Partition function of an Ising spin glass on a random graph

Spins σ = ±1 on sites a to o have H = −ΣJσσ′ over 31 bonds.
J = 1: ag, bd, ci, cl, gj, kn, ko, no
J = −1: ad, ae, af, an, be, ck, co, dg, dl, fi, fj, fm, hj, hm, km
J = 3: el, gi, in, jk
J = −3: ao, fg, gl, hk
Bound ln Z at kT = 2.

Bounds are rounded outwards (lower ones down, upper ones up), and the gaps between them come from the printed numbers.

As a trial state, keep only the tree ao, bd, be, ck, co, el, fg, fm, gi, gj, gl, hk, in, jk. Correlations multiply along it, with t₁ = tanh(1/2) = 0.4621 and t₃ = tanh(3/2) = 0.9051, so the other bonds' J⟨σσ⟩ are: ad via ockjgleb, t₁⁵t₃⁴; ae via ockjgl, −t₁³t₃⁴; af via ockjg, −t₁³t₃³; ag via ockj, −t₁³t₃²; an via ockjgi, t₁³t₃⁴; ci via kjg, −t₁²t₃²; cl via kjg, t₁²t₃²; dg via bel, −t₁²t₃²; dl via be, t₁²t₃; fi via g, t₃²; fj via g, t₁t₃; hj via k, t₃²; hm via kjgf, t₁²t₃³; km via jgf, −t₁²t₃²; kn via jgi, t₁t₃³; ko via c, t₁²; no via igjkc, t₁³t₃³. Gibbs–Bogoliubov adds (t₁² + t₁t₃ + 2t₃² + t₁²t₃ − 2t₁²t₃² + t₁t₃³ − t₁³t₃² + t₁²t₃³ + t₁⁵t₃⁴)/T to 15 ln 2 + 8 ln cosh(3/2) + 6 ln cosh(1/2), so ln Z ≥ 19.235. Retuning the tree's correlations gives 19.576, with gj moving most, to 0.88.

If a random tree contains each bond with probability ρ, then H is the mean of tree models with couplings J/ρ, and convexity bounds ln Z from above. With the three trees
ae, af, an, ao, be, ck, co, dl, el, fg, fm, gj, hj, in
ad, ag, ao, be, ci, el, fi, fj, gi, gl, hk, hm, jk, no
ao, bd, cl, dg, el, fg, gi, gl, hk, in, jk, km, kn, ko
equally likely, ln Z ≤ 15 ln 2 + (28/3) ln cosh(3/2) + (2/3) ln cosh(3/4) + 4 ln cosh(9/4) ≤ 24.826. Weighting all spanning trees by Π|J| makes ρ = |J| times the effective resistance: it runs from about 0.24 on ag to about 0.75 on el. The unrounded values give 24.968.

Any n sites can hold Σρ ≤ n − 1, and within that limit the best ρ evens out |J|/ρ. Taking the densest part each time, and then contracting it, gives the bonds among a, c, e, f, g, h, i, j, k, l, n, o, with Σ|J| = 39 for eleven tree bonds; then ad, dg, dl, fm, hm, km, with Σ|J| = 6 for two tree bonds; then bd, be, with Σ|J| = 2 for one tree bond. So ln Z ≤ 15 ln 2 + 11 ln cosh(39/22) + 2 ln cosh(3/2) + ln cosh(1) ≤ 24.731, whatever the signs.

Splitting Z by the relative signs of some spins merges them into one, which feels the sum of their fields. Each line bounds one branch's ln Z with its own best ρ, after any constant ΣJσσ′/T among the merged spins.
g = n: field −d − 3f + 6i + j + k − 3l + o; 14 ln 2 + ln cosh(3) + ln cosh(2) + 2 ln cosh(7/4) + 6 ln cosh(5/3) + 2 ln cosh(3/2) + ln cosh(1) ≤ 23.708
g = −n: field 2a − d − 3f + j − k − 3l − o; 14 ln 2 + 8 ln cosh(7/4) + 3 ln cosh(3/2) + 2 ln cosh(1) ≤ 21.831
g = n = c: field −d − 3f + 7i + j − 2l; 13 ln 2 + ln cosh(7/2) + ln cosh(2) + 2 ln cosh(7/4) + 2 ln cosh(3/2) + 5 ln cosh(13/10) + ln cosh(1) ≤ 20.8541
g = n = −c: field −d − 3f + 5i + j + 2k − 4l + 2o; 13 ln 2 + ln cosh(5/2) + 2 ln cosh(2) + 6 ln cosh(11/6) + 2 ln cosh(3/2) + ln cosh(1) ≤ 22.6118
g = −n = c: field 2a − d − 3f + i + j − 2k − 2l − 2o; 13 ln 2 + 6 ln cosh(23/12) + 4 ln cosh(3/2) + 2 ln cosh(1) ≤ 20.7698
g = −n = −c: field 2a − d − 3f − i + j − 4l; 13 ln 2 + ln cosh(2) + 2 ln cosh(7/4) + 3 ln cosh(5/3) + 4 ln cosh(3/2) + 2 ln cosh(1) ≤ 19.8242
The table sums Z over these branches and those of further splits, giving each its own retuned tree for the lower bound. The spins are picked greedily for the upper bound, in an untimed search. Gaps are relative to ln Z − 15 ln 2, which by enumeration is 9.577.
spins merged | ln Z ≥ | ln Z ≤ | gap | time
gn | 19.682 | 23.851 | 44% | 0.1 s
gnc | 19.743 | 22.943 | 33% | 0.3 s
gncl | 19.788 | 22.227 | 25% | 0.5 s
gncla | 19.862 | 21.459 | 17% | 0.7 s
gnclak | 19.884 | 21.106 | 13% | 1 s
gnclakf | 19.889 | 20.299 | 4.3% | 2 s
gnclakfb | 19.970 | 20.123 | 1.6% | 3 s

Of ten rings of 3 bonds, dgl and hkm are frustrated; of 19 rings of 4 bonds, 10 are frustrated. Enumeration gives the levels −35 (×2), −33 (×2), −31 (×26), −29 (×50), … and ln Z = 19.974. Bethe's choice ρ = 1 gives 20.003. At other temperatures, without branching, ln Z is bounded as follows.
T | tree ≥ | exact | reweighted ≤
8 | 11.04 | 11.16 | 11.62
4 | 13.00 | 13.34 | 14.89
1 | 35.92 | 36.06 | 47.73
1/2 | 70.71 | 70.72 | 94.70